Certified correlations of a spin-½ Heisenberg strip with three sites and two octagons per cell

Each cell n ∈ ℤ has spins aₙ, bₙ and cₙ of length ½ (ħ = 1), and

H = Σₙ [0.75 (aₙ·bₙ + bₙ·cₙ₊₁ + aₙ·cₙ) + cₙ·aₙ₊₂].

Bound the mean of O = cₙ·aₙ₊₂, averaged over n, in every ground state, and then other correlations.

Bounds, including those on probabilities, are rounded outwards (lower ones down, upper ones up). Widths and probabilities come from the printed bounds.

The spectrum of O runs from −0.75 to 0.25. A matrix-product state of bond dimension χ = 48 has energy at most U = −1.2301 per cell. A ground state of H is a trial state for H + tΣₙO, so if that operator's energy is at least L(t), then t⟨O⟩ ≥ L(t) − U.

For t = −1, that operator is the sum of the translates of

K = 0.5625 a₂·b₂ + 0.1875 a₃·b₃ + 0.75 b₂·c₃ + 0.1875 a₂·c₂ + 0.5625 a₃·c₃.

The cluster also holds c₁, which this operator leaves free but the sectors count. The sectors of K begin at −(6 + 3√13)/16 ≈ −1.05104 for total spin ½, −0.991 for 3/2, −0.574 for 5/2 and 0.5625 for 7/2. So ⟨O⟩ ≤ (−1.052 + 1.2301)/(−1) ≤ −0.178.

Averaged over translations, any state's density matrix on the consecutive sites a₁, b₁, c₁, a₂, b₂, c₂, a₃, b₃, c₃, a₄, b₄ (written a₁…b₄) has equal marginals on its first and last eight spins. Minimizing the energy over all such matrices, at round values of t picked with hindsight from the optimization below, gives:

t | L(t) | ⟨O⟩
−1 | −1.011 | ≤ −0.219
−0.5 | −1.112 | ≤ −0.236
−0.2 | −1.2148 | ≤ −0.076
0.5 | −1.540 | ≥ −0.620
1 | −1.817 | ≥ −0.587
2 | −2.456 | ≥ −0.613

With t optimized for each side, and shown rounded, the interval closes as follows. Each row rests on separate certificates, which are not printed. At infinite t, H drops out, which leaves a bound on O alone, such as an end of its spectrum. Widths are fractions of the operator's spectral range.

best cluster tried of each length, by L(0) | L(0) | best t (lower, upper) | ⟨O⟩ | width | time
b₁…a₃ | −1.901 | ∞, −1.007 | −0.75 to −0.061 | 69% | 0.06 s
c₁…c₃ | −1.466 | ∞, −0.913 | −0.75 to −0.209 | 54% | 0.09 s
b₁…c₃ | −1.462 | ∞, −0.88 | −0.75 to −0.213 | 54% | 0.1 s
b₁…a₄ | −1.333 | 1.18, −0.74 | −0.600 to −0.228 | 37% | 0.2 s
b₁…b₄ | −1.319 | 1.12, −0.707 | −0.597 to −0.235 | 36% | 0.6 s
a₁…b₄ | −1.299 | 0.97, −0.63 | −0.587 to −0.241 | 35% | 3 s

Without any U, a₁…b₄ allows −0.75 to 0.25; with U = −0.812 (χ = 1), −0.749 to 0.141; with U = −0.99 (χ = 2), −0.720 to 0.003; with U = −1.139 (χ = 4), −0.658 to −0.128; with U = −1.209 (χ = 8), −0.607 to −0.210.

The same method bounds other means. The last two columns, from the density matrix that gives L(0) and from the trial state, are uncertified.

operator | spectral range | proved on a₁…b₄ | width | at L(0) | trial state
aₙ·bₙ | 1 | −0.562 to −0.267 | 30% | −0.432 | −0.408
bₙ·cₙ₊₁ | 1 | −0.557 to −0.267 | 29% | −0.425 | −0.408
aₙ·cₙ | 1 | −0.486 to −0.086 | 40% | −0.285 | −0.288
cₙ·aₙ₊₂ | 1 | −0.587 to −0.241 | 35% | −0.443 | −0.402
bₙ·cₙ | 1 | −0.005 to 0.244 | 25% | 0.173 | 0.173
cₙ·aₙ₊₁ | 1 | −0.059 to 0.229 | 29% | 0.127 | 0.134
cₙ·bₙ₊₁ | 1 | −0.350 to 0.035 | 39% | −0.179 | −0.157
aₙ·aₙ₊₁ | 1 | −0.318 to 0.052 | 37% | −0.135 | −0.140
bₙ·bₙ₊₁ | 1 | −0.391 to 0.057 | 45% | −0.214 | −0.171

These averages over n have consequences. The spins aₙ and bₙ are entangled for at least some n, as −0.267 < −0.25, the limit for separable states, and form a singlet with mean probability 51.7 to 81.2%. The spins bₙ and cₙ₊₁ are entangled for at least some n, as −0.267 < −0.25, and form a singlet with mean probability 51.7 to 80.7%. The signs of ⟨bₙ·cₙ⟩, ⟨cₙ·aₙ₊₁⟩, ⟨cₙ·bₙ₊₁⟩, ⟨aₙ·aₙ₊₁⟩ and ⟨bₙ·bₙ₊₁⟩ stay open.